Diffusion coefficient of an exclusion process with neighbour-dependent hopping

Each site of an infinite chain is empty (0) or holds a particle (1). Strings of adjacent sites change at these rates:
0101 ⇌ 0011: 1 both ways
1100 ⇌ 1010: 1 both ways
In equilibrium the sites are independent, and 0, 1 have probabilities 1/4, 3/4. Particles are conserved, so there is no gap: if nothing else is conserved, hydrodynamics predicts that a wave of small wave number k relaxes at the rate Dk². Bound the Green–Kubo coefficient D.

Bounds are rounded outwards (lower ones down, upper ones up). Percentages come from the printed bounds, and the one after “at least” is rounded down.

The density is 3/4, and the particle number's variance per site is χ = 3/16. By the Varadhan–Spohn formula, Dχ is the infimum of ΣPc(d + δG)². The sum is over the forward moves, of probability P, rate c and particle displacement d, and δG is the change in any weighted count G of local patterns. G = 0 gives Dχ ≤ (9/256) + (9/256) = 9/128, so D ≤ 3/8.

Upper bounds. Let N count a pattern, with * for any site. Scaling one count optimally removes b²/A, where b = ΣPc·d·δG and A = ΣPc·δG². For G = N(1*11) − N(11*1), the flux Pc splits by (d, δG) as (1, −1): 945/32768, (1, 0): 639/16384, (1, 1): 81/32768. The distinct gains from a pattern of up to 4 sites that contains no 0, alone or less its mirror image:
G | b | A | D ≤
N(1*11) | −27/2048 | 189/8192 | 0.3349
N(1*11) − N(11*1) | −27/1024 | 513/16384 | 0.2566

Lower bounds. Take other reversible rates a, of either sign, on the same moves, such that forward minus backward rates in a window equal h(window less its last site) − h(window less its first). Then ΣPa·δG = 0 for every G, and Cauchy–Schwarz gives Dχ ≥ (ΣPad)²/Σ(Pa²/c).
With each rule padded to 8 sites, take a = −1 for 00010100→00001100, −1 for 01010100→01001100, −1 for 10010100→10001100, 1 for 11010101→11001101, 1 for 11010110→11001110, 1 for 11010111→11001111, −1 for 00110000→00101000, −1 for 00110001→00101001, −1 for 00110010→00101010, 1 for 01110011→01101011, 1 for 10110011→10101011, 1 for 11110011→11101011, and otherwise 0. Then h = −[***11**] + [***11*1] + [***111*] − [***1111] + [**1*1**] − [**1*1*1] − [**1*11*] + [**1*111] − [**11***] + [**11*1*] + [**111**] − [**1111*] − [*1*1*1*] + [*1*1*11] + [*1*11**] − [*1*11*1] − [*11**11] − [*11*1**] + [*11*1*1] + [*11*11*] + [*111***] − [*1111**] − [1*1*1**] + [1*1*11*] + [1*11***] − [1*11*1*] − [11**11*] + [11*1*1*] + [111*1**] − [1111***], where brackets test a pattern. So Dχ ≥ (9/256)²/(639/16384), and D ≥ 12/71.

Optimizing over all patterns, or all such rates, within a window:
sites | independent choices of a | D ≥ | D ≤ | seconds
2 | – | – | 0.3750 | <0.01
3 | – | – | 0.3750 | <0.01
4 | 0 | none | 0.2566 | <0.01
5 | – | – | 0.2566 | 0.01
6 | 0 | none | 0.2422 | 0.02
7 | – | – | 0.2387 | 0.08
8 | 1 | 0.1690 | 0.2292 | 0.4
10 | 3 | 0.1690 | – | 1

So 12/71 ≤ D ≤ 0.2292, a width of 26% of the upper bound. The uncorrelated estimate G = 0 is too high by at least 63%. With the same rates at other densities (a on 8 sites, G on 7):
density | bound from G = 0 | D ≥ | D ≤
1/4 | 0.3750 | 0.1690 | 0.2387
1/2 | 0.5000 | none | 0.2551
9/10 | 0.1800 | 0.1433 | 0.1485
27/28 | 0.06888 | 0.06394 | 0.06420